Ising model on the layered tetragonal lattice: how to share the energy among clusters

The infinite layered tetragonal lattice consists of the integer points (x, y, z), with metric R² = 2x² + 2y² + 3z². Each site has a spin σ = ±1, and H = Σ J σᵢσⱼ − Σ h σᵢ, counting each pair once, with couplings labelled by symmetry class.

class | R² | example | pairs per site
1 | 2 | (0,0,0) to (1,0,0) | 2
2 | 3 | (0,0,0) to (0,0,1) | 1

Bound the ground-state energy per site, E₀, for (J₁, J₂, h) = (5, 1, 10) and (3, −1, 8).

With spatial averages M = ⟨σ⟩ and C = ⟨σᵢσⱼ⟩, the energy per site is E = 2J₁C₁ + J₂C₂ − hM. If a cluster's energy ε averages to E over its symmetry images, then E₀ ≥ min ε. Equal shares divide each coefficient by the number of such terms in the cluster. Optimized shares, from a linear program, move weight between terms that are congruent under the lattice's symmetries. Consistent marginals also allow differences of congruent products that are not in H, which average to zero too. Every bound is checked exactly on all states. The clusters need not be nested, and a site's letter also stands for its value.

sites | cluster | terms in M, C₁, C₂ | states up to symmetry
4 | a (0,0,0), b (1,0,0), c (0,0,1), d (1,0,1) | 4, 2, 2 | 7
8 | a (0,0,0), b (1,0,0), c (0,1,0), d (1,1,0), e (0,0,1), f (1,0,1), g (0,1,1), k (1,1,1) | 8, 8, 4 | 34
10 | a (0,−1,0), b (−1,0,0), c (0,0,0), d (1,0,0), e (0,1,0), f (0,−1,1), g (−1,0,1), k (0,0,1), l (1,0,1), m (0,1,1) | 10, 8, 5 | 123
12 | a (0,0,0), b (1,0,0), c (0,1,0), d (1,1,0), e (0,0,1), f (1,0,1), g (0,1,1), k (1,1,1), l (0,0,2), m (1,0,2), o (0,1,2), p (1,1,2) | 12, 12, 8 | 378
13 | a (0,0,0), b (1,0,0), c (2,0,0), d (0,1,0), e (2,1,0), f (0,2,0), g (1,2,0), k (2,2,0), l (1,0,1), m (0,1,1), o (1,1,1), p (2,1,1), r (1,2,1) | 13, 12, 4 | 1236

The 4-site cluster can be checked by hand. The table below lists its states up to symmetry, with their sums of the terms in M, C₁, C₂, and their energies.
For (5, 1, 10), equal shares for (M, C₁, C₂) are (−5/2, 5, 1/2), which gives ε₁ ≥ −11.
For (3, −1, 8), equal shares are (−2, 3, −1/2), which gives ε₂ ≥ −7.

abcd | sums of its terms | 2ε₁ | 2ε₂
++++ | 4, 2, 2 | 2 | −6
+++− | 2, 0, 0 | −10 | −8
++−− | 0, 2, −2 | 18 | 14
+−+− | 0, −2, 2 | −18 | −14
+−−+ | 0, −2, −2 | −22 | −10
+−−− | −2, 0, 0 | 10 | 8
−−−− | −4, 2, 2 | 42 | 26

For (5, 1, 10), take σ = −1 only where x + y + z ≡ 0 mod 2 (2-site cell). Its moments (M, C₁, C₂) are (0, −1, −1), so E₀ ≤ −11. The table gives a lowest state of each cluster under equal shares, and its lower bounds. Gaps, in brackets, are relative to the ordering energy (a uniformly random configuration’s energy minus this one’s), 11. Consistent marginals gain nothing over optimized shares on these clusters. An entry “same” repeats the bound to its left.

sites | lowest state | equal | optimized
4 | +−−+ | −11 | same
8 | +−−+−++− | −11 | same
10 | ++−++++−++ | −15 (36%) | −11
12 | +−−+−++−+−−+ | −11 | same
13 | +−+−−+−+++−++ | −173/13 (21%) | −11

So E₀ = −11. On 10 sites equal shares pick ++−++++−++, which, averaged over the cluster's symmetries, gives ⟨c⟩ = −1 but ⟨a⟩ = 1, although these are congruent.

For (3, −1, 8), take σ = −1 only where x + y ≡ 0 mod 2 (2-site cell). Its moments are (0, −1, 1), so E₀ ≤ −7. Gaps, in brackets, are relative to the ordering energy, 7. Consistent marginals gain nothing over optimized shares on these clusters.

sites | lowest state | equal | optimized
4 | +−+− | −7 | same
8 | +−−++−−+ | −7 | same
10 | ++−++++−++ | −59/5 (69%) | −7
12 | +−−++−−++−−+ | −7 | same
13 | −+−++−+−++−++ | −115/13 (26%) | −7

So E₀ = −7.

The linear programs for the two largest clusters took 0.1 s on 12 sites and 0.4 s on 13 sites.